Is there a gap in a qubit chain with the moves 0011 ↔ 0101 ↔ 0110, 1001 ↔ 1100 and 1011 ↔ 1110?

Each site of an infinite chain has the states |0⟩, |1⟩, and H = Σhᵢ, where hᵢ acts on 4 consecutive sites as P₁ + P₂ + P₃ + 2P₄, with orthogonal projectors on
P₁: 2|0011⟩ − |0101⟩ + 2|0110⟩
P₂: 3|1001⟩ + |1100⟩
P₃: 3|1011⟩ − |1110⟩
P₄: the span of |1010⟩, |1101⟩, |1111⟩
Bound Δ, the infimum of the positive spectrum over all finite defects and domain walls between zero-energy states.

Lower bounds on the levels εₘ are rounded down.

The moves conserve the count N(1). Up to period 3, the repeating pattern on which no term acts is 0.

On 5 sites, h₁+h₂ splits the strings on which it acts into connected classes. Those with the lowest nonzero levels are:
00011 00101 00110 01001 01010 01100: [[40,−20,40,0,0,0], [−20,10,−20,0,0,0], [40,−20,80,0,−20,40], [0,0,0,81,0,27], [0,0,−20,0,190,−20], [0,0,40,27,−20,49]]/90, characteristic polynomial x²(x − 1)(405x³ − 1620x² + 1837x − 524), eigenvalues 0 (×2), 0.432, 1, 1.35, 2.22
00111 01011 01101 01110: [[40,−20,40,0], [−20,91,−20,−27], [40,−20,220,0], [0,−27,0,9]]/90, characteristic polynomial x(90x³ − 360x² + 361x − 82), eigenvalues 0, 0.323, 1.09, 2.58
10011 10101 10110 11001 11100: [[121,−20,40,27,0], [−20,190,−20,0,0], [40,−20,121,0,−27], [27,0,0,90,27], [0,0,−27,27,18]]/90, characteristic polynomial 2250x⁵ − 13500x⁴ + 28975x³ − 26400x² + 8819x − 288, eigenvalues 0.0365, 0.719, 1.27, 1.65, …

On 7 sites, h₁+h₂+h₃+h₄ has these lowest classes:
the 12 strings connected to 0000011: eigenvalues 0 (×2), 0.163, 0.520, 0.757, 1, …
the 20 strings connected to 0000111: eigenvalues 0.0647, 0.208, 0.249, 0.285, …
the 15 strings connected to 0001111: eigenvalues 0.881, 0.917, 0.992, 1.13, …
0011111 0101111 0110111 0111011 0111101 0111110: [[400,−20,40,0,0,0], [−20,271,−20,−27,0,0], [40,−20,301,0,−27,0], [0,−27,0,270,0,−27], [0,0,−27,0,369,0], [0,0,0,−27,0,369]]/90, eigenvalues 2.64, 3.07, 3.28, 4.16, …
the 13 strings connected to 1000011: eigenvalues 0, 0.0401, 0.0460, 0.0676, 0.146, …
the 20 strings connected to 1000111: eigenvalues 0.0615, 0.309, 0.372, 0.884, …
1001000 1100000: [[9,3], [3,1]]/10, eigenvalues 0, 1
the 15 strings connected to 1001111: eigenvalues 1.07, 1.61, 2.64, 2.77, …
1010000 (and 1 more with this spectrum): 2
1011111 1110111 1111101: [[49,−3,0], [−3,30,−3], [0,−3,61]]/10, characteristic polynomial 100x³ − 1400x² + 6271x − 8868, eigenvalues 2.93, 4.94, 6.13
1101000: 4

Lower bounds. Let εₘ be the least nonzero level of m consecutive terms with open ends. Terms more than 3 apart commute, so their products are ≥ 0, and ‖h‖ ≤ 2. Squaring the block and adding its translates, as Knabe did, then gives Δ ≥ (mεₘ − 3² × 2)/(m − 3), which no length below makes positive. A semidefinite program also looks for a γ for which H² − γH splits into positive m-term pieces and positive distant products, so Δ ≥ γ.
m | largest matrix | εₘ ≥ | in the class of | unknowns in the program | γ | seconds
4 | 20 | 0.0400 | 1000011 | 203 | fails (≈ −0.89) | 0.1
5 | 35 | 0.0400 | 10000011 | – | not run | 0.02
6 | 70 | 0.0365 | 100000111 | – | not run | 0.04
7 | 126 | 0.0300 | 1000000011 | – | not run | 0.09
8 | 252 | 0.0217 | 10000000011 | – | not run | 0.3

Upper bounds. H maps a finite defect in such patterns only to other shapes and positions of it, and any positive level among these is at least Δ (z is the Bloch phase per step, tried at ±1). A search of hundreds of defects for low levels gave this example:
- …000 11 000…, …000 101 000… and …000 1001 000… form a closed class, which travels in steps of 1. On it 90H = [[89+40z+40z⁻¹,−20−20z⁻¹,27], [−20−20z,190,0], [27,0,81]]. Its rank is 2 at z = −1, with null vector (3, 0, −1), but 3 at z = 1. So a band rises continuously from zero, as about 0.38 times the squared change in wave number.

Hence Δ = 0, and no block of any length could give a positive bound.